Delsarte–Yudin and Cohn–Woo three-point bounds for 18 particles on the sphere S⁷ with the Coulomb repulsion 1/r

N = 18 classical particles lie on the unit sphere in ℝ⁸, and r is the chord between two. The energy E sums 1/r over all 153 pairs, and E₀ is its minimum.

Bounds are rounded outwards (lower ones down, upper ones up). The percentages that pairs and triples leave or close come from the printed bounds.

With t = x·y = 1 − r²/2, a pair has f(t) = 1/(2 − 2t)^(1/2). The zonal polynomials of S⁷ are P₁ = t, P₂ = (8t² − 1)/7, P₃ = (10t³ − 3t)/7, P₄ = (40t⁴ − 20t² + 1)/21, … By the addition theorem, each structure factor S_k = 1 + (1/9) Σ_pairs P_k(t) is a sum of squares. For h = Σ c_k P_k,
E = 162 c₀ − 9 h(1) + Σ_pairs (f − h) + 9 Σ_(k≥1) c_k S_k,
so E₀ ≥ 162 c₀ − 9 h(1) if h ≤ f and c₁, c₂, … ≥ 0.

Where should h touch f? The uniform moments are ⟨t^j⟩ = 0, 1/8, 0, 3/80, … If S₁ to S_m vanished, a particle's 17 partners would have Σ t^j = 18⟨t^j⟩ − 1 = −1, 5/4, −1, −13/40, … up to j = m. Rule m, the Gauss or Radau quadrature for these sums, puts w partners at each root t of a polynomial. As f's derivatives are nonnegative, its Hermite interpolant there is an h ≤ f. Each has c_k ≥ 0, and proves E₀ ≥ 9 Σ w f. The last column is the rule's own 1 + Σ w P_(m+1)(t), which no real configuration can make negative. All entries are calculated from the unrounded t and w.
m | polynomial | t (w) | f(t) | lower bound | S_(m+1)
1 | 17t + 1 | −1/17 (17) | 0.6872 | 105.13 | −1.4
2 | (t + 1)(64t − 1) | −1 (1.25), 0.016 (15.75) | 0.5000, 0.7127 | 106.657 | −0.35
3 | 36t² + 28t − 1 | −0.812 (1.87), 0.034 (15.13) | 0.5253, 0.7195 | 106.819 | 2.2
At m = 4, the rule has a root outside (−1, 1). Rule 3 has S₅ = 0.91, S₆ = 0.73, S₇ = 0.98, S₈ = 1.1, S₉ = 1.1, and nothing negative up to k = 16, so by duality those degrees add nothing.

For an explicit h of degree 3, round the nodes to −0.8, −0.8, 0, 0 (doubled where h is tangent). Calculated unrounded and shown to 5 decimals, f's divided differences are
order 0: 0.52705, 0.52705, 0.70711, 0.70711
order 1: 0.1464, 0.22508, 0.35355
order 2: 0.09834, 0.1606
order 3: 0.07782
h = 0.52705 + 0.1464(t + 0.8) + 0.09834(t + 0.8)² + 0.07782(t + 0.8)²t
= 0.70711 + 0.35355t + 0.22285t² + 0.07782t³
= 0.73496 + 0.3769 P₁ + 0.195 P₂ + 0.05447 P₃.
Here f − h = (t + 0.8)²t² f⁽⁴⁾(ξ)/24 ≥ 0, h(1) = 1.36133 and E₀ ≥ 106.81.

Could real particles follow rule 3? Call its shells A, B. The polynomials ℓ_a = Σ ℓ_ak P_k that are 1 on shell a and 0 on the others are 0.0404 − 1.1818 P₁, 0.9596 + 1.1818 P₁. Sums of their products would be uniform averages, so a pair in shell c, at t, would carry 18 Σ ℓ_ak ℓ_bk P_k(t)/n_k − ℓ_a(1)δ_bc − ℓ_b(1)δ_ac triangles with the other sides a and b, where n_k = 1, 8 counts harmonics. The table uses the unrounded t and ℓ.
ab on c | Gram determinant | count
AA on A | −2.049 | −0.239
AB on A | −0.275 | 1.108
BB on A | 0.336 | 14.023
AA on B | −0.275 | 0.137
AB on B | 0.336 | 1.732
BB on B | 0.997 | 12.399
The count is negative for AA on A. The count is positive, although a negative determinant forbids the triangle, for AB on A and AA on B. About one particle, each of its B partners would see others at azimuthal cosines −0.814 (×1.732), 0.033 (×12.399), so (from the unrounded values) their structure factors on S⁶ would start 0, 0, 0.1, 2.15, 0.98, 0.61.

For three distinct particles x, y, z let u = x·y, v = x·z, p = y·z − uv and q = (1 − u²)(1 − v²). The zonal polynomials of the azimuths about x become Q₀ = 1, Q₁ = p, Q₂ = (7p² − q)/6, Q₃ = (3p³ − pq)/2, Q₄ = (33p⁴ − 18p²q + q²)/16, Q₅ = (143p⁵ − 110p³q + 15pq²)/48, … Averaged over triples, M_k[i, j] = 16⟨u^i v^j Q_k⟩ + ⟨u^(i+j) (1 − u²)^k⟩ is positive semidefinite, by the same addition theorem, and the Gram determinant requires q ≥ p². A semidefinite program adds this up to total degree D, and interval arithmetic verifies its bound.
D | moments | nearest shells t (w) with w > 0.06, uncertified | lower bound | seconds
6 | 22 | −1 (0.6), −0.66 (1.4), 0.03 (14.6), 0.26 (0.4) | 106.8570 | 0.2
8 | 40 | −1 (0.3), −0.86 (1.2), −0.11 (5.2), 0.07 (10.1), 0.36 (0.2) | 106.9154 | 0.4
10 | 66 | −1 (0.6), −0.81 (0.6), −0.41 (0.4), −0.03 (10.7), 0.15 (4.6) | 106.92260 | 0.7
12 | 101 | …, −0.9 (0.1), −0.74 (0.2), −0.12 (6.3), 0.07 (8), 0.22 (1.4) | 106.926542 | 3.2
14 | 146 | −1 (1), −0.12 (8), 0.12 (8) | 106.9268833 | 14

The best of 1000 numerical descents has, numerically, the same distances around every particle. Its pairs lie at t = −1 (×9), −1/8 (×72), 1/8 (×72), where f = 0.5000, 0.6667, 0.7559. Its verified energy gives 106.9268833 ≤ E₀ ≤ 106.9268842. Random positions average 115.141, so the correlation energy (the amount that the upper bound saves) is 8.214. Pairs alone leave 1.3% of the correlation energy. Triples close 35.2% of that at D = 6, 89.4% at D = 8, 96.0% at D = 10, 99.7% at D = 12 and over 99.9% at D = 14, leaving 1.1×10⁻⁵%.

At D = 8 the gain over pairs (uncertified) falls to 70% without M₀, 33% without M₁ and 61% without M₂. It stays above 95% without any one of q ≥ p², M₃ and M₄. At D = 14, no pair's slack can exceed the gap, so interval bounds on it show that a ground state has every r in [1.19, 1.21], [1.27, 1.39], [1.43, 1.55] or [1.99, 2].